Frustrating spins 2 on an edge-capped square

All 5 sites have spin s = 2. H = Σ J Sᵢ·Sⱼ over 6 bonds:
J = 2 on 1–5, 2–5
J = 1 on 1–4, 2–3
J = x on 1–2, 3–4
As x rises from 0, bound the first point x* at which the ground state's total spin changes.

Bounds are rounded outwards (lower ones down, upper ones up), and the intercepts and slopes of the states' lines are rounded up. Percentages come from the printed bounds.

Write H = A + xB. For x ≤ 0, Lieb–Mattis applies to the sublattices {1,2} and {3,4,5}, of spins 2×2 = 4 and 3×2 = 6, so S = 2. Let E be the lowest energy with S = 2, and F that of the other 10 sectors. Certified diagonalization (<0.1 s) gives, at x = 0:
S | multiplets | energy ≥ | slope ⟨B⟩ ≤
0 | 16 | −26.541 | −0.249
1 | 45 | −27.851 | 3.004
2 | 65 | −29.166 | 7.408
3 | 70 | −26.899 | 7.582
4 | 64 | −23.868 | 7.740
5 | 51 | −20.015 | 7.882
The 5 sectors left out have energy ≥ −15.207.

Split B into solvable pieces:
  S₁·S₂ ≥ −2×(2 + 1) = −6
  S₃·S₄ ≥ −2×(2 + 1) = −6
So B ≥ −6 − 6 = −12. By Weyl, F ≥ −27.851 − 12x while E's state at x = 0 gives E ≤ −29.165 + 7.408x, so x* ≥ 1.314/19.408 ≥ 0.0677.

E and F are concave, so they lie above their chords and below their states' lines ⟨A⟩ + x⟨B⟩. The spin holds while one of E's lines is under F's chords, and has changed once one of F's lines is under E's chords. A coarse scan first finds the spin changed at x = 0.5, so start there.
x = 0.5: E ≥ −25.803 with line −28.452 + 5.302x, and F ≥ −27.003 (S = 0) with line −26.077 − 1.85x.
  −29.165 + 7.408x minus F's chord is −1.314 at 0 and 1.542 at 0.5, so x* ≥ 0.5×1.314/2.856 ≥ 0.23.
  S = 1's line from x = 0, −27.85 + 3.004x, minus E's chord is 1.316 at 0 and −0.545 at 0.5, so x* ≤ 0.5×1.316/1.861 ≤ 0.36.
x = 0.3: E ≥ −27.028 with line −29.04 + 6.711x, and F ≥ −27.061 (S = 1) with line −27.7 + 2.135x.
  −29.04 + 6.711x minus F's chord is −1.189 at 0 and 0.0343 at 0.3, so x* ≥ 0.3×1.189/1.2233 ≥ 0.2915.
  −27.7 + 2.135x minus E's chord is 1.466 at 0 and −0.0315 at 0.3, so x* ≤ 0.3×1.466/1.4975 ≤ 0.2937.
x = 0.293: E ≥ −27.0747 with line −29.049 + 6.7386x, and F ≥ −27.0755 (S = 1) with line −27.7098 + 2.1652x.
  −29.049 + 6.7386x minus F's chord is −1.198 at 0 and 0.0009098 at 0.293, so x* ≥ 0.293×1.198/1.1989098 ≥ 0.2927.
  −27.7098 + 2.1652x minus E's chord is 1.4562 at 0 and −0.0006964 at 0.293, so x* ≤ 0.293×1.4562/1.4568964 ≤ 0.2929.

So 0.2927 ≤ x* ≤ 0.2929. The width is 0.068% of the lower end, and Weyl's bound reached 23% of that end. To first order in x, S = 1 would cross at (−27.851 + 29.166)/(7.408 − 3.004) ≈ 0.299. Classical spins start to cant near 0.293. Further diagonalization finds a ground state with S = 1 at x = 0.294; S = 0 at x = 0.5, 1, 1.5 and 2; S = 1 at x = 3 and 5; S = 2 at x = 10.